Two-photon Rabi model with a Kerr term: third level of a sector

A doublet (σz = ±1, σ₊ = σ₋† = |↑⟩⟨↓|) couples to an untruncated oscillator a. In units of a's quantum,
H = a†a + 1.5σz + 0.2a†²a² + 0.2(a² + a†²)(σ₊ + σ₋).
Enclose the third-lowest eigenvalue E among the states that H connects to |0,↓⟩ (no quanta).

Bounds are rounded outwards (lower ones down, upper ones up). Gaps and percentage errors come from the printed numbers.

a²σ₊ annihilates |0,↓⟩, and a†²σ₊ and a†²σ₋ alternately generate |0,↓⟩, |2,↑⟩, |4,↓⟩, |6,↑⟩, |8,↓⟩, …. In this chain d(n) = ⟨n|H|n⟩ and β(n) = ⟨n−1|H|n⟩², counting sites from 0.
|4j,↓⟩: d(2j) = 4j − 1.5 + 0.2(4j)(4j−1) = 3.2j² + 3.2j − 1.5, β(2j) = 0.04(4j)(4j−1).
|4j+2,↑⟩: d(2j+1) = (4j+2) + 1.5 + 0.2(4j+2)(4j+1) = 3.2j² + 6.4j + 3.9, β(2j+1) = 0.04(4j+2)(4j+1).
Thus d = −1.5, 3.9, 4.9, 13.5, 17.7, 29.5, 36.9, 51.9, … and β = 0, 0.08, 0.48, 1.2, 2.24, 3.6, 5.28, 7.28, ….

For any weight q > 0, a link can lower the energy by at most qψ(n)² + (β/q)ψ(n−1)², by a completed square. So H ≥ diag R, with R(n) = d(n) − q(n) − β(n+1)/q(n+1) and q(0) = 0. For the tail, q(2j) = 1.25(4j) and q(2j+1) = 1.25(4j+2) give
R(2j) = 3.2j² + 3.2j − 1.5 − 1.25(4j) − 0.032(4j+1) = 3.2j² − 1.928j − 1.532,
R(2j+1) = 3.2j² + 6.4j + 3.9 − 1.25(4j+2) − 0.032(4j+3) = 3.2j² + 1.272j + 1.304.
Beyond site 5, R(n) ≥ R(6) = 21.484 ≥ x = 5.142, so there the pivots of H − x, eliminated inwards by p(n) = d(n) − x − β(n+1)/p(n+1), are at least q(n). From q(6) = 15, rounding down:
p(5): 24.358 − 5.28/15 → 24.006
p(4): 12.558 − 3.6/24.006 → 12.408
p(3): 8.358 − 2.24/12.408 → 8.177
p(2): −0.242 − 1.2/8.177 → −0.389
p(1): −1.242 + 0.48/0.389 → −0.009
p(0): −6.642 + 0.08/0.009 → 2.246
With two negative pivots, Sylvester's law of inertia allows at most two levels below x, so E ≥ 5.142.

Cutting the chain after site 5 can only raise each level (Ritz). At x = 5.144, rounding up:
p(5): 24.356 → 24.356
p(4): 12.556 − 3.6/24.356 → 12.409
p(3): 8.356 − 2.24/12.409 → 8.176
p(2): −0.244 − 1.2/8.176 → −0.39
p(1): −1.244 + 0.48/0.39 → −0.013
p(0): −6.644 + 0.08/0.013 → −0.49
Three are negative, so E < 5.144.

Likewise, with more digits and enough sites to converge, for levels 1 to 4:
level | uncoupled | lower | upper
1 | −1.5 | −1.5150 | −1.5149
2 | 3.9 | 3.5309 | 3.5310
3 | 4.9 | 5.1431 | 5.1432
4 | 13.5 | 13.1312 | 13.1313
Levels 2 and 3 stay at least 1.61 apart.

Levels 2 to 4 have the mean spacing D ≈ 4.80. Each row is a separate certificate, whose pivots keep more digits than the worked ones.
last site kept | lower (pivots) | upper (chain cut there) | gap/D | time
2 | 5.13 | 5.26 | 0.027 | 4 ms
3 | 5.1425 | 5.1456 | 6.5e-4 | 3 ms
4 | 5.143105 | 5.143162 | 1.2e-5 | 6 ms
5 | 5.14313298 | 5.14313341 | 9.0e-8 | 4 ms
6 | 5.1431332041 | 5.1431332069 | 5.8e-10 | 4 ms

The uncertified eigenvector's largest weights are 75% on |4,↓⟩ and 24% on |2,↑⟩, with ⟨a†a⟩ ≈ 3.55 and ⟨σz⟩ ≈ −0.499. Second-order perturbation theory about site 2 gives 4.9 + 0.48/1 − 1.2/8.6 ≈ 5.240, which is too high by 2.0% of D.